Which solvable potential comes closest to a linear potential with an exponential centre?

In the continuum in three dimensions, H = −∇² + V(r) (ħ = 1, mass ½), with V(r) = r − 10e^(−3r). With n radial nodes, bound the levels (n = 0, ℓ = 1), (n = 0, ℓ = 2), (n = 1, ℓ = 1) and (n = 2, ℓ = 0) by pointwise comparison with solvable potentials. Errors, in brackets, are relative to the kinetic energy.

Bounds are rounded outwards (lower ones down, upper ones up). Errors and the gap come from the printed numbers.

Let U be V plus the centrifugal term. If U − W ≥ c everywhere, min–max puts each level above c plus W's level, and U − W ≤ c puts it below. Each c is proved in interval arithmetic, for rounded parameters. Only some of the forms tried are listed. On each side the last is the best, leaving aside any that barely improves on a simpler one. Errors are measured from the middle of the node count's interval.

For n = 0, ℓ = 1, U = r − 10e^(−3r) + 2/r², and a validated node count gives 3.2662 < E < 3.2663, with a kinetic energy near 1.24.
- The Coulomb form, W = s(s − 1)/r² − b/r, has the level −b²/(2n + 2s)². With s = 2 and b = 4.14: W = 2/r² − 4.14/r and U − W ≥ 4.044, tightest at r ≈ 2.0. Adding −(4.14/4)² ≈ −1.071 gives E ≥ 2.97 (24%).
- The Pöschl–Teller form, W = α²s(s − 1)/sinh²(αr) − α²b(b + 1) sech²(αr), has the level −α²(b − s − 2n)² if b > s + 2n. With α = 0.23, s = 1.6 and b = 9.36: W = 0.050784/sinh²(0.23r) − 5.12969184 sech²(0.23r) and U − W ≥ 6.4222, tightest at r ≈ 1.1 and 2.7. Adding −(0.23·7.76)² ≈ −3.1855 gives E ≥ 3.236 (2.4%).
- From below, the search found no gain from moving s away from 2 in the Coulomb form.
- The oscillator form, W = s(s − 1)/r² + b²r², has the level b(4n + 2s + 1). With s = 2 and b = 0.471: W = 2/r² + 0.221841r² and U − W ≤ 1.117, tightest at r ≈ 2.3. Adding 0.471·5 ≈ 2.355 gives E ≤ 3.48 (17%).
- The trigonometric Rosen–Morse form, W = s(s − 1)α²/sin²(αr) − bα cot(αr), has the level −b²/(2n + 2s)² + α²(n + s)² inside a wall at π/α. With α = 0.54, s = 2.16 and b = 2.95: W = 0.73063296/sin²(0.54r) − 1.593 cot(0.54r) and U − W ≤ 2.4145, tightest at r ≈ 1.2 and 2.8. Adding 1.1664² − (2.95/4.32)² ≈ 0.8942 gives E ≤ 3.309 (3.4%).
- From above, the search found no gain from moving s away from 2 in the oscillator form.
The gap is 5.9%. This is how far the two best curves lie from U:
r | 0.78 | 1.3 | 2.1 | 2.9 | 3.9
probability inside r | 2% | 14% | 52% | 84% | 98%
Pöschl–Teller, below | 0.0888 | 0.0045 | 0.0086 | 0.0015 | 0.0691
trigonometric Rosen–Morse, above | 0.1255 | 0.0020 | 0.0255 | 0.0014 | 0.3151

For n = 0, ℓ = 2, U = r − 10e^(−3r) + 6/r², and a validated node count gives 4.22767 < E < 4.22768, with a kinetic energy near 1.45.
- Coulomb, with s = 3 and b = 6.91: W = 6/r² − 6.91/r and U − W ≥ 5.253, tightest at r ≈ 2.6. Adding −(6.91/6)² ≈ −1.326 gives E ≥ 3.92 (21%).
- Pöschl–Teller, with α = 0.18, s = 2.73 and b = 14: W = 0.15302196/sinh²(0.18r) − 6.804 sech²(0.18r) and U − W ≥ 8.33565, tightest at r ≈ 1.7 and 3.6. Adding −(0.18·11.27)² ≈ −4.11522 gives E ≥ 4.2204 (0.50%).
- Oscillator, with s = 3 and b = 0.418: W = 6/r² + 0.174724r² and U − W ≤ 1.43, tightest at r ≈ 2.9. Adding 0.418·7 ≈ 2.926 gives E ≤ 4.36 (9.1%).
- Trigonometric Rosen–Morse, with α = 0.38, s = 3.66 and b = 6.47: W = 1.40582064/sin²(0.38r) − 2.4586 cot(0.38r) and U − W ≤ 3.1031, tightest at r ≈ 1.9 and 3.6. Adding 1.3908² − (6.47/7.32)² ≈ 1.1531 gives E ≤ 4.257 (2.0%).

For n = 1, ℓ = 1, U = r − 10e^(−3r) + 2/r², and a validated node count gives 4.7878 < E < 4.7879, with a kinetic energy near 1.73.
- Coulomb, with s = 2 and b = 6.84: W = 2/r² − 6.84/r and U − W ≥ 5.226, tightest at r ≈ 2.6. Adding −(6.84/6)² ≈ −1.300 gives E ≥ 3.92 (50%).
- Pöschl–Teller, with α = 0.19, s = 1.61 and b = 13.2: W = 0.03545381/sinh²(0.19r) − 6.766584 sech²(0.19r) and U − W ≥ 8.0597, tightest at r ≈ 1.0 and 4.0. Adding −(0.19·9.59)² ≈ −3.3200 gives E ≥ 4.739 (2.8%).
- Oscillator, with s = 2 and b = 0.381: W = 2/r² + 0.145161r² and U − W ≤ 1.722, tightest at r ≈ 3.4. Adding 0.381·9 ≈ 3.429 gives E ≤ 5.16 (22%).
- Trigonometric Rosen–Morse, with α = 0.42, s = 2.41 and b = 4.67: W = 0.59942484/sin²(0.42r) − 1.9614 cot(0.42r) and U − W ≤ 3.308, tightest at r ≈ 1.1 and 4.2. Adding 1.4322² − (4.67/6.82)² ≈ 1.5823 gives E ≤ 4.90 (6.5%).

For n = 2, ℓ = 0, U = r − 10e^(−3r), and a validated node count gives 5.282 < E < 5.283, with a kinetic energy near 1.96.
- Coulomb, with s = 1 and b = 6.93: W = −6.93/r and U − W ≥ 5.261, tightest at r ≈ 2.6. Adding −(6.93/6)² ≈ −1.334 gives E ≥ 3.92 (70%).
- Pöschl–Teller, with α = 0.33, s = 0.69 and b = 7.73: W = −0.02329371/sinh²(0.33r) − 7.34888781 sech²(0.33r) and U − W ≥ 5.832, tightest at r ≈ 0.33 and 4.1. Adding −(0.33·3.04)² ≈ −1.006 gives E ≥ 4.82 (24%).
- Oscillator, with s = 1 and b = 0.359: W = 0.128881r² and U − W ≤ 1.94, tightest at r ≈ 3.9. Adding 0.359·11 ≈ 3.949 gives E ≤ 5.89 (31%).
- Trigonometric Rosen–Morse, with α = 0.46, s = 1.32 and b = 3.53: W = 0.08937984/sin²(0.46r) − 1.6238 cot(0.46r) and U − W ≤ 3.5, tightest at r ≈ 0.52 and 4.4. Adding 1.5272² − (3.53/6.64)² ≈ 2.050 gives E ≤ 5.55 (14%).

By these comparisons, the step from (n = 0, ℓ = 2) up to (n = 1, ℓ = 1) is between 0.48 and 0.68, which proves their order.